Proving Temple's hypothesis for ¹A′, ³A′ and ³A″ in LiHeH⁴⁺ (triangle with sides R and 3R/2 at 60°, R = 1.25 bohr)

Two electrons move in the continuum around fixed nuclei: H is a distance R from He and Li is 3R/2 from it, at an angle of 60°, where R = 1.25. In atomic units Ĥ = h₁ + h₂ + 1/r₁₂, with h = −∇²/2 − 1/r_H − 2/r_He − 3/r_Li. Energies omit the nuclear repulsion, 2/1.25 + 3/1.654 + 6/1.875 ≈ 6.614. The point group is Cs, with H at (0.99, 0, 0), He at (0.27, −1.02, 0) and Li at (−0.51, 0.68, 0). In each of the sectors ¹A′ (totally symmetric), ³A′ and ³A″ (transforming like z), the levels are E₀ ≤ E₁ ≤ …, with each multiplet counted once. How much repulsion must a bound on E₁ keep for Temple's inequality to bound E₀?

Bounds are rounded outwards (lower ones and ρ down, upper ones up). Gaps and widths come from the printed numbers, and the gaps are rounded up.

For a normalized ψ of K symmetrized correlated Gaussians, λ = ⟨Ĥ⟩ is an upper bound and r = (Ĥ − λ)ψ is the residual. If λ < ρ ≤ E₁, then (Ĥ − E₀)(Ĥ − ρ) ≥ 0, which gives Temple's E₀ ≥ λ − ‖r‖²/(ρ − λ). Even with half its kinetic energy, h is certified to stay above −11.9. So with T the electrons' kinetic energy and any s > 0, Ĥ + c ≥ (T + s)/2 for c = 23.8 + s/2. Dividing the product by Ĥ + c discounts the residual's short wavelengths, and gives the weighted bound E₀ ≥ λ − μ(ρ + c)/(ρ − λ) for a certified μ ≥ 2⟨r|(T + s)⁻¹|r⟩. Both norms are rounded up far enough to cover the rounding of λ.

The states of h below −1.61 are counted by the eigenvalues above 1 of its Birman–Schwinger kernel. Expanding that in 1518 Sturmians, with a bound on the rest, shows that eigenvalue number 12 is at most 0.965, so there are only 11: 8×a′ + 3×a″. Gaussian orbitals |i⟩ approximate those, and 4×a′ + 2×a″ more, marked °, allow for correlation. Bounds on their residuals prove h ≥ Σ eᵢ|i⟩⟨i| − 1.61(1 − P), where P projects on all 17. These are the main ones used below, with their radius about the centre of charge, their mean inverse distance from each kind of centre (which shows where they sit) and their e:

orbital | √⟨r²⟩ | ⟨1/r_H⟩ | ⟨1/r_He⟩ | ⟨1/r_Li⟩ | e
1a′ | 0.988 | 0.63 | 0.56 | 2.95 | −6.205
2a′ | 1.18 | 0.96 | 1.90 | 0.69 | −4.479
3a′ | 1.40 | 1.22 | 0.88 | 0.72 | −3.086
1a″ | 1.54 | 0.63 | 0.62 | 0.78 | −2.714
4a′ | 1.5 | 0.60 | 0.88 | 0.88 | −2.495
5a′ | 2.1 | 0.45 | 0.43 | 0.80 | −2.270
6a′ | 1.9 | 0.77 | 0.61 | 0.71 | −2.120
2a″ | 2.0 | 0.55 | 0.62 | 0.61 | −1.943
7a′ | 2.5 | 0.48 | 0.62 | 0.49 | −1.859
3a″ | 2.3 | 0.52 | 0.47 | 0.48 | −1.661
9a′° | 1.8 | 1.05 | 0.87 | 0.81 | −1.426
10a′° | 1.8 | 0.63 | 1.00 | 1.21 | −1.089
12a′° | 1.9 | 0.59 | 0.48 | 2.29 | −0.724

Without repulsion a configuration has its bare energy, the sum of its e. A state with an electron outside P is only known to lie above −6.205 − 1.61 = −7.815, a ceiling on every bound from these orbitals. Bazley's projection restores part of the repulsion: by Cauchy–Schwarz, 1/r₁₂ is at least the operator that is (Q r₁₂ Q)⁻¹ on a set Q of configurations and 0 elsewhere, so that replacement lowers every level. A bound is set either by an eigenvalue of the matrix inside Q or by something left outside. Q starts from the lowest two configurations. Each later step adds the lowest one outside if that holds the bound down, and otherwise the one that gains most at that step. The first few give a certificate: with their bare energies D on a diagonal and a rounded matrix M ≥ Q r₁₂ Q, completing squares in D + M⁻¹ − x leaves as many negative ones as there are eigenvalues below x. That is done with the exact M⁻¹ and shown rounded, without terms under 0.0005, and rounding M and x can leave it a little below the table's row for the same configurations. The conclusions use each table's last row, and not these short certificates. Each table also shows how far below λ the two bounds on E₀ fall with that ρ, rounded up.

¹A′ has 12·13/2 (a′⊗a′) + 5·6/2 (a″⊗a″) = 93 configurations. With K = 256 (49 s), λ = −10.779375, ‖r‖² = 0.364, s = 5, c = 26.3 and μ = 5.55×10⁻⁶.

added to Q | its bare energy | ρ set by | ρ | ρ − λ | Temple gap | weighted gap
nothing |  | 1a′ 2a′ | −10.684 | 0.095375 | 3.82 | 0.000909
(1a′)² | −6.205 − 6.205 = −12.410 | 1a′ 2a′ | −10.684 | 0.095375 | 3.82 | 0.000909
1a′ 2a′ | −6.205 − 4.479 = −10.684 | Q's matrix | −10.077 | 0.702375 | 0.519 | 0.000129
1a′ 4a′ | −6.205 − 2.495 = −8.700 | Q's matrix | −10.056 | 0.723375 | 0.504 | 0.000125
1a′ 10a′° | −6.205 − 1.089 = −7.294 | Q's matrix | −10.048 | 0.731375 | 0.498 | 0.000124
1a′ 7a′ | −6.205 − 1.859 = −8.064 | Q's matrix | −10.042 | 0.737375 | 0.494 | 0.000123
1a′ 12a′° | −6.205 − 0.724 = −6.929 | Q's matrix | −10.036 | 0.743375 | 0.490 | 0.000122
all 93 |  | Q's matrix | −10.005 | 0.774375 | 0.471 | 0.000117

Dropping the repulsion already gives ρ > λ. For the first three, with x = −10.057:

rows of M | rows of M⁻¹, to four decimals | diagonal of D + M⁻¹ − x
0.756  −0.188  −0.067 | 1.3714  0.1635  0.0901 | −0.9816
−0.188  1.757  −0.326 | 0.1635  0.6108  0.1304 | −0.0162
−0.067  −0.326  1.611 | 0.0901  0.1304  0.6509 | 2.0079

The quadratic form is about 2.008(v₃ + 0.045v₁ + 0.065v₂)² − 0.986(v₁ − 0.160v₂)² + 0.0006v₂². Outside Q nothing is below 1a′ 3a′ at −9.291, so E₁ ≥ −10.057, against the table's −10.056.

³A′ has 12·11/2 (a′⊗a′) + 5·4/2 (a″⊗a″) = 76 configurations. With K = 256 (52 s), λ = −10.0956772, ‖r‖² = 0.338, s = 5, c = 26.3 and μ = 5.98×10⁻⁶.

added to Q | its bare energy | ρ set by | ρ | ρ − λ | Temple gap | weighted gap
nothing |  | 1a′ 3a′ | −9.291 | 0.8046772 | 0.421 | 0.0001265
1a′ 2a′ | −6.205 − 4.479 = −10.684 | 1a′ 3a′ | −9.291 | 0.8046772 | 0.421 | 0.0001265
1a′ 3a′ | −6.205 − 3.086 = −9.291 | Q's matrix | −8.719 | 1.3766772 | 0.246 | 0.0000764
1a′ 9a′° | −6.205 − 1.426 = −7.631 | Q's matrix | −8.707 | 1.3886772 | 0.244 | 0.0000758
1a′ 6a′ | −6.205 − 2.120 = −8.325 | Q's matrix | −8.702 | 1.3936772 | 0.243 | 0.0000756
3a′ 5a′ | −3.086 − 2.270 = −5.356 | 1a′ 4a′ | −8.700 | 1.3956772 | 0.243 | 0.0000755
1a′ 4a′ | −6.205 − 2.495 = −8.700 | Q's matrix | −8.698 | 1.3976772 | 0.242 | 0.0000754
all 76 |  | Q's matrix | −8.680 | 1.4156772 | 0.239 | 0.0000745

Dropping the repulsion already gives ρ > λ. For the first three, with x = −8.708:

rows of M | rows of M⁻¹, to four decimals | diagonal of D + M⁻¹ − x
1.846  −0.103  0.012 | 0.5435  0.0322  0.0020 | −1.4325
−0.103  1.756  −0.318 | 0.0322  0.5891  0.0981 | 0.0061
0.012  −0.318  1.906 | 0.0020  0.0981  0.5410 | 1.6180

The quadratic form is about 1.618(v₃ + 0.001v₁ + 0.061v₂)² − 1.433(v₁ − 0.022v₂)² + 0.0009v₂². Outside Q nothing is below 1a′ 4a′ at −8.700, so E₁ ≥ −8.708, against the table's −8.707.

³A″ has 12·5 (a′⊗a″) = 60 configurations. With K = 256 (79 s), λ = −8.25894, ‖r‖² = 0.581, s = 5, c = 26.3 and μ = 4.48×10⁻⁵.

added to Q | its bare energy | ρ set by | ρ | ρ − λ | Temple gap | weighted gap
nothing |  | 1a′ 2a″ | −8.148 | 0.11094 | 5.24 | 0.00734
1a′ 1a″ | −6.205 − 2.714 = −8.919 | 1a′ 2a″ | −8.148 | 0.11094 | 5.24 | 0.00734
1a′ 2a″ | −6.205 − 1.943 = −8.148 | 1a′ 3a″ | −7.866 | 0.39294 | 1.48 | 0.00211
1a′ 3a″ | −6.205 − 1.661 = −7.866 | ceiling | −7.815 | 0.44394 | 1.31 | 0.00187

Dropping the repulsion already gives ρ > λ. For the first three, with x = −7.656:

rows of M | rows of M⁻¹, to four decimals | diagonal of D + M⁻¹ − x
1.671  −0.324  −0.019 | 0.6165  0.0930  0.0056 | −0.6465
−0.324  2.148  −0.018 | 0.0930  0.4796  0.0044 | −0.0124
−0.019  −0.018  2.387 | 0.0056  0.0044  0.4190 | 0.2090

The quadratic form is about −0.646(v₁ − 0.144v₂ − 0.009v₃)² + 0.209(v₃ + 0.025v₂)² + 0.0009v₂². Outside Q nothing is below the ceiling at −7.815, so E₁ ≥ −7.815.

Below, E₀ is enclosed by λ and the smallest gap. Separate Ritz calculations bound E₁ from above. The width of E₀'s enclosure is given relative to the ionization energy (the ion's ground energy, from a separate trial function, less this level's upper bound: −6.202 + 10.779 = 4.577 for ¹A′, −6.202 + 10.095 = 3.893 for ³A′, −6.202 + 8.258 = 2.056 for ³A″).

sector | leading configurations of E₀ → E₁ (uncertified) | E₀ | width | E₁ | E₁ − E₀
¹A′ | (1a′)² (89%) → 1a′ 2a′ (88%) | [−10.779492, −10.779375] | 0.0026% | [−10.005, −9.941] | [0.774, 0.839]
³A′ | 1a′ 2a′ (over 99%) → 1a′ 3a′ (98%) | [−10.0957517, −10.0956772] | 0.0019% | [−8.68, −8.654] | [1.415, 1.442]
³A″ | 1a′ 1a″ (96%) → not identified | [−8.26081, −8.25894] | 0.091% | [−7.815, −7.571] | [0.443, 0.690]

The second Ritz value of ψ's Gaussians, −8.638 in ³A′, is above E₁ and would be a false ρ. The lowest triplet is ³A′, as the same methods give ³A″ ≥ −8.26081.